Positive operators on three qubits: is AB + BA ≥ 0?

X, Y, Z are Pauli matrices, and a string is a product of them. Show that A and B are nonnegative, and decide whether AB + BA ≥ 0, as it would be for numbers.
  (a) A = 4 + Z₁X₃ − Z₃ − 2Z₂Z₃; B = 5 + 2X₁ − 4Z₁X₃
  (b) A = 7 + 2Z₁X₃ + 2Z₃ + 4Z₂Z₃; B = 5 + 3X₁ + 2Z₁X₃
  (c) A = 6 − 4Z₁X₃ + 3Z₃ + Z₂Z₃; B = 2 − X₁ − Z₁X₃
  (d) A = 6 − 4Z₁X₃ − 3Z₃ + Z₂Z₃; B = 4 − 3X₁ − Z₁X₃

Bounds are rounded outwards (lower ones down, upper ones up).

(a) A sum Σ aP of mutually anticommuting strings squares to Σ a², so it is at least −√(Σ a²). Splitting the terms into such groups,
  Z₁X₃ − 2Z₂Z₃ ≥ −√(1 + 4) = −√5
  −Z₃ ≥ −1
and A ≥ 3 − √5 ≥ 0.76. Likewise
  2X₁ − 4Z₁X₃ ≥ −√(4 + 16) = −2√5
and B ≥ 5 − 2√5 ≥ 0.52. If A and B commuted, that would settle it. But AB − BA = 4iY₁X₃ + 8iZ₁Y₃ + 16iZ₁Z₂Y₃.

Anticommuting pairs drop out of the symmetric product: AB + BA = 32 − 22Z₁X₃ − 4X₁Z₃ − 10Z₃ − 8X₁Z₂Z₃ − 20Z₂Z₃ + 16X₁. The question is whether M = AB + BA = 32 + 2H is nonnegative, where H = −11Z₁X₃ − 2X₁Z₃ − 5Z₃ − 4X₁Z₂Z₃ − 10Z₂Z₃ + 8X₁.

Take the state (unnormalized, with Z = 1 on ↑):
  4|↑↑↑⟩ + |↑↑↓⟩ − 4|↓↑↑⟩ + |↓↑↓⟩ on sites 1, 2 and 3, with ⟨X₁⟩ = −15/17, ⟨Z₃⟩ = ⟨Z₂Z₃⟩ = 15/17, ⟨X₁Z₃⟩ = ⟨X₁Z₂Z₃⟩ = −1, ⟨Z₁X₃⟩ = 8/17
This gives ⟨H⟩ = −11·(8/17) − 2·(−1) − 5·(15/17) − 4·(−1) − 10·(15/17) + 8·(−15/17) = −331/17 ≤ −19.4705. Then ⟨M⟩ = 32 + 2·(−331/17) = −118/17 ≤ −6.9411, so the inequality is false. M's least eigenvalue (uncertified) is about −6.990.

(b) Grouping the terms,
  2Z₁X₃ + 4Z₂Z₃ ≥ −√(4 + 16) = −2√5
  2Z₃ ≥ −2
and A ≥ 5 − 2√5 ≥ 0.52. Likewise
  3X₁ + 2Z₁X₃ ≥ −√(9 + 4) = −√13
and B ≥ 5 − √13 ≥ 1.39. But AB − BA = 12iY₁X₃ + 8iZ₁Y₃ + 16iZ₁Z₂Y₃.

Now AB + BA = 78 + 48Z₁X₃ + 12X₁Z₃ + 20Z₃ + 24X₁Z₂Z₃ + 40Z₂Z₃ + 42X₁. The question is whether M = AB + BA = 78 + 2H is nonnegative, where H = 24Z₁X₃ + 6X₁Z₃ + 10Z₃ + 12X₁Z₂Z₃ + 20Z₂Z₃ + 21X₁.

Take the state:
  2|↑↑↑⟩ − 3|↑↑↓⟩ − 2|↓↑↑⟩ − 3|↓↑↓⟩ on sites 1, 2 and 3, with ⟨X₁⟩ = 5/13, ⟨Z₃⟩ = ⟨Z₂Z₃⟩ = −5/13, ⟨X₁Z₃⟩ = ⟨X₁Z₂Z₃⟩ = −1, ⟨Z₁X₃⟩ = −12/13
This gives ⟨H⟩ = 24·(−12/13) + 6·(−1) + 10·(−5/13) + 12·(−1) + 20·(−5/13) + 21·(5/13) = −567/13 ≤ −43.6153. Then ⟨M⟩ = 78 + 2·(−567/13) = −120/13 ≤ −9.2307, so the inequality is false. M's least eigenvalue is about −9.264.

(c) Grouping the terms,
  −4Z₁X₃ + 3Z₃ ≥ −√(16 + 9) = −5
  Z₂Z₃ ≥ −1
and A ≥ 0. Likewise
  −X₁ − Z₁X₃ ≥ −√(1 + 1) = −√2
and B ≥ 2 − √2 ≥ 0.58. But AB − BA = 8iY₁X₃ − 6iZ₁Y₃ − 2iZ₁Z₂Y₃.

Now AB + BA = 32 − 28Z₁X₃ − 6X₁Z₃ + 12Z₃ − 2X₁Z₂Z₃ + 4Z₂Z₃ − 12X₁. The question is whether M = AB + BA = 32 + 2H is nonnegative, where H = −14Z₁X₃ − 3X₁Z₃ + 6Z₃ − X₁Z₂Z₃ + 2Z₂Z₃ − 6X₁.

Take the state:
  5|↑↑↑⟩ + 6|↑↑↓⟩ + 5|↓↑↑⟩ − 6|↓↑↓⟩ on sites 1, 2 and 3, with ⟨X₁⟩ = ⟨Z₃⟩ = ⟨Z₂Z₃⟩ = −11/61, ⟨X₁Z₃⟩ = ⟨X₁Z₂Z₃⟩ = 1, ⟨Z₁X₃⟩ = 60/61
This gives ⟨H⟩ = −14·(60/61) − 3 + 6·(−11/61) − 1 + 2·(−11/61) − 6·(−11/61) = −1106/61 ≤ −18.1311. Then ⟨M⟩ = 32 + 2·(−1106/61) = −260/61 ≤ −4.2622, so the inequality is false. M's least eigenvalue is about −4.284.

(d) Grouping the terms,
  −4Z₁X₃ − 3Z₃ ≥ −√(16 + 9) = −5
  Z₂Z₃ ≥ −1
and A ≥ 0. Likewise
  −3X₁ − Z₁X₃ ≥ −√(9 + 1) = −√10
and B ≥ 4 − √10 ≥ 0.83. But AB − BA = 24iY₁X₃ + 6iZ₁Y₃ − 2iZ₁Z₂Y₃.

Now AB + BA = 56 − 44Z₁X₃ + 18X₁Z₃ − 24Z₃ − 6X₁Z₂Z₃ + 8Z₂Z₃ − 36X₁. The question is whether M = AB + BA = 56 + 2H is nonnegative, where H = −22Z₁X₃ + 9X₁Z₃ − 12Z₃ − 3X₁Z₂Z₃ + 4Z₂Z₃ − 18X₁.

Take the state:
  |↑↓↑⟩ + |↑↓↓⟩ − |↓↓↑⟩ + |↓↓↓⟩ on sites 1, 2 and 3, with ⟨X₁⟩ = ⟨Z₃⟩ = ⟨Z₂Z₃⟩ = 0, ⟨X₁Z₃⟩ = −1, ⟨Z₁X₃⟩ = ⟨X₁Z₂Z₃⟩ = 1
This gives ⟨H⟩ = −22 + 9·(−1) − 3 = −34. Then ⟨M⟩ = 56 + 2·(−34) = −12, so the inequality is false. M's least eigenvalue is about −12.181.